Heat-bath dynamics of the Blume–Capel chain

Each site of an infinite chain has a spin +, 0 or −. A configuration's weight has a factor 2 for each bond ++ or −−, 1/2 for each bond +− or −+ and 2 for each spin +. At rate 1 each site is redrawn given all the others. Bound the generator's gap Δ in equilibrium.

All bounds are rounded outwards (lower ones down, upper ones up). The percentage width comes from the printed bounds, as does the percentage after “at least”, which is rounded down.

Minus the generator is H = Σhᵢ, with projectors hᵢ = 1 − (conditional average over site i). In each context, with a dot for that site, the odds of +:0:− are
32:4:1 in +·+
8:2:1 in +·0 0·+
2:1:1 in +·− 0·0 −·+
1:1:2 in 0·− −·0
1:2:8 in −·−

Path coupling gives Δ ≥ κ if a one-site difference between two copies always heals faster, by κ, than it spreads. The difference heals at rate 1, and spreads at the total variation by which it shifts a neighbour's law. When the site beyond is +, 0, −, that is:
difference | either side | worst total
+/0 | 56/407, 5/22, 1/4 | 1/2
+/− | 27/74, 21/44, 21/44 | 21/22
0/− | 5/22, 1/4, 5/22 | 1/2
So κ = 1 − 21/22 = 1/22.

H² is H plus anticommutators, and only nearby ones can be negative. They obey {hᵢ,hⱼ} ≥ −c(hᵢ + hⱼ), with c the largest canonical correlation below 1 between the two sites, given the rest. The leading cases, one for each nonzero value:
context | joint weights | c²
+··+ | [[64,8,2], [8,2,1], [2,1,1]] | 0.0725
+··0 | [[32,8,4], [4,2,2], [1,1,2]] | 71632x² − 8823x + 9 = 0, x = 0.122
+··− | [[32,16,16], [4,4,8], [1,2,8]] | 71632x² − 9852x + 9 = 0, x = 0.137
0··0 | [[8,2,1], [2,1,1], [1,1,2]] | 30976x² − 6000x + 9 = 0, x = 0.192
0··− | [[8,4,4], [2,2,4], [1,2,8]] | 30976x² − 6240x + 9 = 0, x = 0.200
So c ≤ 0.448: H² ≥ (1 − 2c)H gives Δ ≥ 0.104.

The transfer matrix on +, 0, − is [[8,2,1], [4,2,2], [2,2,4]]/2. From 2x³ − 14x² + 21x − 3 = 0 its top eigenvalue is 4.933, with left vector (1, 0.3258, 0.2815) and right (1, 0.6517, 0.5631). Unrounded, these give P(++) = 0.5915, P(+0) = 0.0964, P(+−) = 0.0416, P(0+) = 0.0964, P(00) = 0.0314, P(0−) = 0.0271, P(−+) = 0.0416, P(−0) = 0.0271, P(−−) = 0.0469.

Upper bounds. A test function Σₓe^(ikx)uₓ gives Δ ≤ f/S, its Dirichlet form over its variance, per site. Below, [w] is 1 where the string w occurs and 0 elsewhere. For u = spin at k = 0, f sums probability × rate × |change|² over one direction of each move that contributes: +(0→+)+ 0.05995 × 32/37 × 1; +(0→+)0 0.01953 × 8/11 × 1; +(0→+)− 0.01688 × 1/2 × 1; +(−→+)+ 0.01499 × 32/37 × 4; +(−→+)0 0.009766 × 8/11 × 4; +(−→+)− 0.01688 × 1/2 × 4; +(−→0)+ 0.01499 × 4/37 × 1; +(−→0)0 0.009766 × 2/11 × 1; +(−→0)− 0.01688 × 1/4 × 1; 0(0→+)+ 0.01953 × 8/11 × 1; 0(0→+)0 0.006364 × 1/2 × 1; 0(0→+)− 0.005499 × 1/4 × 1; 0(−→+)+ 0.009766 × 8/11 × 4; 0(−→+)0 0.006364 × 1/2 × 4; 0(−→+)− 0.01100 × 1/4 × 4; 0(−→0)+ 0.009766 × 2/11 × 1; 0(−→0)0 0.006364 × 1/4 × 1; 0(−→0)− 0.01100 × 1/4 × 1; −(0→+)+ 0.01688 × 1/2 × 1; −(0→+)0 0.005499 × 1/4 × 1; −(0→+)− 0.004752 × 1/11 × 1; −(−→+)+ 0.01688 × 1/2 × 4; −(−→+)0 0.01100 × 1/4 × 4; −(−→+)− 0.01901 × 1/11 × 4; −(−→0)+ 0.01688 × 1/4 × 1; −(−→0)0 0.01100 × 1/4 × 1; −(−→0)− 0.01901 × 2/11 × 1. S is the Fourier sum of the covariances at all distances, and both come from unrounded values. The best few distinct bounds from each length of string, with k the best multiple of π/2 or π/3 for each u:
u | mean | covariance at distance 0, 1, … | k | S | f | Δ ≤
spin | 0.614 | 0.468, 0.178, 0.0689 | 0 | 1.049 | 0.3455 | 0.330
[+] | 0.729 | 0.197, 0.0594, 0.0224 | 0 | 0.389 | 0.158 | 0.407
[−] | 0.116 | 0.102, 0.0335, 0.0128 | 0 | 0.211 | 0.0786 | 0.373
[+] − [0] | 0.575 | 0.554, 0.100, 0.0350 | 0 | 0.868 | 0.493 | 0.568
[++] | 0.591 | 0.242, 0.130, 0.0390 | 0 | 0.627 | 0.336 | 0.536
[−−] | 0.0469 | 0.0447, 0.0168, 0.00551 | 0 | 0.0962 | 0.0571 | 0.594
[+++] | 0.480 | 0.250, 0.159, 0.0853 | 0 | 0.8208 | 0.5272 | 0.643
[−−−] | 0.0190 | 0.0186, 0.00734, 0.00276 | 0 | 0.0418 | 0.0342 | 0.819
Optimizing u on 2, 3, 4, 5 sites (6, 18, 54, 162 parameters, 0.2 s) gives Δ ≤ 0.322, 0.318, 0.317, 0.317 at k = 0.

Lower bounds. Let εₘ be the least nonzero level of m consecutive terms with the worst fixed boundary. Terms more than 1 apart commute, so their products are ≥ 0, and ‖h‖ ≤ 1. Squaring the block and adding its translates, as Knabe did, then gives Δ ≥ (mεₘ − 1)/(m − 1). Gosset and Mozgunov's weights j(m + 1 − j) on the terms give (35/32)(ε₅ − 1/7) at m = 5. A semidefinite program also finds a γ for which H² − γH splits into positive m-term pieces and positive distant products, so Δ ≥ γ.
m | largest matrix | εₘ ≥ | that boundary | Knabe | Gosset–Mozgunov | unknowns in the program | γ | seconds
2 | 9 | 0.5527 | 0…− | 0.1054 | 0.1054 | 27 | 0.215 | 0.05
3 | 27 | 0.4051 | −…− | 0.107 | 0.145 | 324 | 0.274 | 0.2
4 | 81 | 0.3474 | −…− | 0.129 | 0.175 | 3159 | 0.303 | 7
5 | 243 | 0.3251 | −…− | 0.156 | 0.199 | – | not run | 0.2

So 0.303 ≤ Δ ≤ 0.317, a width of 4.4% of the upper bound. The level ε₅ exceeds Δ by at least 2.5%.